Quantum Max Cut on a graph with 6 vertices and 8 edges, with weights

On 6 qubits, hᵢⱼ = (1 − SWAPᵢⱼ)/2 projects on a singlet. Bound the top eigenvalue λ of Σ w hᵢⱼ over the 8 edges:
w = 3 on 3–4
w = 2 on 2–3, 2–4, 2–5, 3–5, 4–5
w = 1 on 1–2, 5–6

Bounds are rounded outwards (lower ones down, upper ones up). Percentages come from the printed bounds, and the share of λ that the matching achieves is rounded down.

Any state's score bounds λ from below. A maximum cut, {1,4,5} | {2,3,6}, misses 2–3, 4–5, and scores 11/2 as a product state. Singlets on the matching 2–5, 3–4 leave 1/4 on the other edges, and score 5 + 10/4 = 7.5.

From above, a star of d edges has Σh ≤ (d+1)/2, so the positive parts of 2⟨h⟩ − 1 form a fractional matching. Its dual, yᵢ + yⱼ ≥ w with y = 2 on {3} and 1 on {2,4,5} (0 elsewhere), gives λ ≤ (15 + 5)/2 = 10.

Squares of Hermitian operators are nonnegative, and expand by h² = h and {hᵢⱼ, hᵢₖ} = (hᵢⱼ + hᵢₖ − hⱼₖ)/2. Images are under the 4 symmetries generated by (3 4) and (1 6)(2 5).
  (2 − (h₁₂ + h₂₃ + h₂₄ + h₂₅))² = 4 − 1.5(h₁₂ + h₂₃ + h₂₄ + h₂₅) − 0.5(h₁₃ + h₁₄ + h₁₅ + h₃₄ + h₃₅ + h₄₅), weight 6, 2 images
  (5 − 3(h₁₂ + h₂₅) − (h₂₃ + h₂₄))² = 25 − 13.5(h₁₂ + h₂₅) − 5.5(h₂₃ + h₂₄) − 1.5(h₁₃ + h₁₄ + h₃₅ + h₄₅) − 4.5h₁₅ − 0.5h₃₄, weight 18, 2 images
  (3 − 2(h₂₃ + h₂₄ + h₃₄))² = 9 − 6(h₂₃ + h₂₄ + h₃₄), weight 61, 2 images
The weighted sum is ≥ 0, with constant 2×6×4 + 2×18×25 + 2×61×9 = 2046. Dropping non-edges, each coefficient of −h should reach 252w:
  1–2, 5–6: 6×1.5 + 18×13.5 = 252
  2–3, 2–4, 3–5, 4–5: 6×1.5 + 6×0.5 + 18×5.5 + 18×1.5 + 61×6 = 504
  2–5: 2×6×1.5 + 2×18×13.5 = 504
  3–4: 2×6×0.5 + 2×18×0.5 + 2×61×6 = 756
So λ ≤ 2046/252 < 8.1191.

Diagonalization certifies 7.99999 ≤ λ ≤ 8.00001. Measured from the lower end, the stars are 25% off and these squares 1.5%. At level k of a hierarchy, a semidefinite program finds the best sum of squares of degree-k polynomials in Paulis or swaps:
  Pauli level 1 (7 moments): λ ≤ 9.0001, 13% off
  swap level 1 (24 moments): λ ≤ 8.00001, <0.001% off
  Pauli level 2 (24 moments): λ ≤ 8.00001, <0.001% off
  swap level 2 (31 moments, 0.3 s): λ ≤ 8.00001, <0.001% off

Total spin 3 scores 0. For each lower total spin S, the top eigenvalue, and its bound from swap level 1 with ⟨hS²⟩ = S(S+1)⟨h⟩ imposed:
  S = 2, irrep [5,1], dimension 6 − 1 = 5: 5; bound 5.001
  S = 1, irrep [4,2], dimension 15 − 6 = 9: x/2 ≈ 7.618, where x² − 26x + 164 = 0; bound 7.619
  S = 0, irrep [3,3], dimension 20 − 15 = 5: 8; bound 8.001
Only S = 0 has a bound reaching λ.

By the printed squares alone, the matching achieves 7.5/8.1191 ≥ 92.3% of λ.